15 free fermions in a floor plan of eight rectangles

· · · · A ·
· · · B C D
E F G H · ·

The lettered columns are 2, 1, 2, 2, 1 and 2 wide, and the rows, from the top, 2, 1 and 1 high. Spinless fermions fill the lowest 15 levels λₙ of the continuum −∇² in their union, which has hard walls. Bound each level and the total energy. Which level is sin πx sin πy?

Bounds are rounded outwards (lower ones down, upper ones up). Gaps and percentages come from the printed bounds.

With area 14, the Li–Yau bound on the sum is 2π×15²/14 ≥ 100.9. Cutting the region into rectangles, and freeing each side that isn't entirely wall, lowers every level. A rectangle's levels are π² times the sum of (half-waves/length)² along x and y:

piece | size | hard on | levels/π²
A | 1×2 | left, right, top | 1 + (1/4)² = 17/16; 1 + (3/4)² = 25/16; too high: 1 + (5/4)² = 41/16
BH | 2×2 | bottom, top | 0 + (1/2)² = 1/4; (1/2)² + (1/2)² = 1/2; 0 + 1 = 1; (1/2)² + 1 = 5/4; 1 + (1/2)² = 5/4; too high: 1 + 1 = 2
C | 1×1 | bottom | 0 + (1/2)² = 1/4; 1 + (1/2)² = 5/4; too high: 0 + (3/2)² = 9/4
D | 2×1 | right, bottom, top | (1/4)² + 1 = 17/16; (3/4)² + 1 = 25/16; too high: (5/4)² + 1 = 41/16
EFG | 5×1 | left, bottom, top | (1/10)² + 1 = 101/100; (3/10)² + 1 = 109/100; (1/2)² + 1 = 5/4; (7/10)² + 1 = 149/100; too high: (9/10)² + 1 = 181/100

Hard partitions raise every level:

piece | size | levels/π²
A | 1×2 | 1 + (1/2)² = 5/4; 1 + 1 = 2; too high: 1 + (3/2)² = 13/4
BH | 2×2 | (1/2)² + (1/2)² = 1/2; (1/2)² + 1 = 5/4; 1 + (1/2)² = 5/4; 1 + 1 = 2; too high: (1/2)² + (3/2)² = 5/2
CD | 3×1 | (1/3)² + 1 = 10/9; (2/3)² + 1 = 13/9; 1 + 1 = 2; too high: (4/3)² + 1 = 25/9
EFG | 5×1 | (1/5)² + 1 = 26/25; (2/5)² + 1 = 29/25; (3/5)² + 1 = 34/25; (4/5)² + 1 = 41/25; 1 + 1 = 2; (6/5)² + 1 = 61/25; too high: (7/5)² + 1 = 74/25

Crouzeix–Raviart levels μₙ on triangles of diameter at most h give 1/λₙ ≤ 1/μₙ + (0.1893h)² (Liu). This proves λ₁₇ ≥ 23.4, which lets the Lehmann–Goerisch method turn 16 piecewise polynomial Ritz functions into lower bounds. Level by level, there are four lower bounds and two upper ones:

n | ≥ cut | ≥ enclosing 10×4 box | ≥ Liu | ≥ Lehmann | ≤ Ritz | ≤ partitioned
1 | 2.46 | 0.71 | 4.42 | 4.4798 | 4.4800 | 4.94
2 | 2.46 | 1.01 | 7.62 | 7.8244 | 7.8246 | 10.27
3 | 4.93 | 1.50 | 9.54 | 9.7143 | 9.7145 | 10.97
4 | 9.86 | 2.19 | 10.21 | 10.3352 | 10.3353 | 11.45
5 | 9.96 | 2.56 | 11.19 | 11.3453 | 11.3454 | 12.34
6 | 10.48 | 2.86 | 11.47 | 11.6231 | 11.6232 | 12.34
7 | 10.48 | 3.08 | 12.12 | 12.2917 | 12.2918 | 12.34
8 | 10.75 | 3.35 | 12.25 | 12.4304 | 12.4306 | 13.43
9 | 12.33 | 4.04 | 12.97 | 13.1582 | 13.1584 | 14.26
10 | 12.33 | 4.16 | 14.46 | 14.7017 | 14.7021 | 16.19
11 | 12.33 | 4.93 | 15.99 | 16.2724 | 16.2733 | 19.74
12 | 12.33 | 5.45 | 16.70 | 16.9651 | 16.9662 | 19.74
13 | 14.70 | 5.65 | 18.17 | 18.4940 | 18.4963 | 19.74
14 | 15.42 | 5.94 | 19.39 | 19.7350 | 19.7401 | 19.74
15 | 15.42 | 6.02 | 21.29 | 21.7669 | 21.7961 | 24.09

Below, bracketing sums the cut and partitioned columns, and the finer Liu row and the last row sum theirs. The other rows are separate runs. Rows with a polynomial degree use Lehmann–Goerisch and Ritz, on meshes that are plain or graded towards the re-entrant corners. Liu's totals are compared with the last upper bound.

method | size | total ≥ | total ≤ | gap/upper | time
bracketing | 5 and 4 pieces | 156 | 222 | 30% | –
Liu, h = 0.56 | 236 edges | 160.1 | – | 20% | 50 ms
Liu, h = 0.14 | 4112 edges | 197.7 | – | 1.7% | 0.5 s
degree 2 | 61 functions | no bound, as Ritz value 16 is 27.94 | 230.7 | – | 4 ms
degree 3 | 157 functions | 180 | 204 | 12% | 10 ms
degree 3, graded | 601 functions | 191 | 203 | 5.9% | 40 ms
degree 5, graded | 3001 functions | 201.137 | 201.178 | 0.020% | 0.2 s

The function sin πx sin πy vanishes on every grid line, so 2π² = 19.739… is an exact level. Only the enclosure of λ₁₄ contains it, so it is that level, and simple. It has 14 nodal domains, which is all that Courant's theorem allows.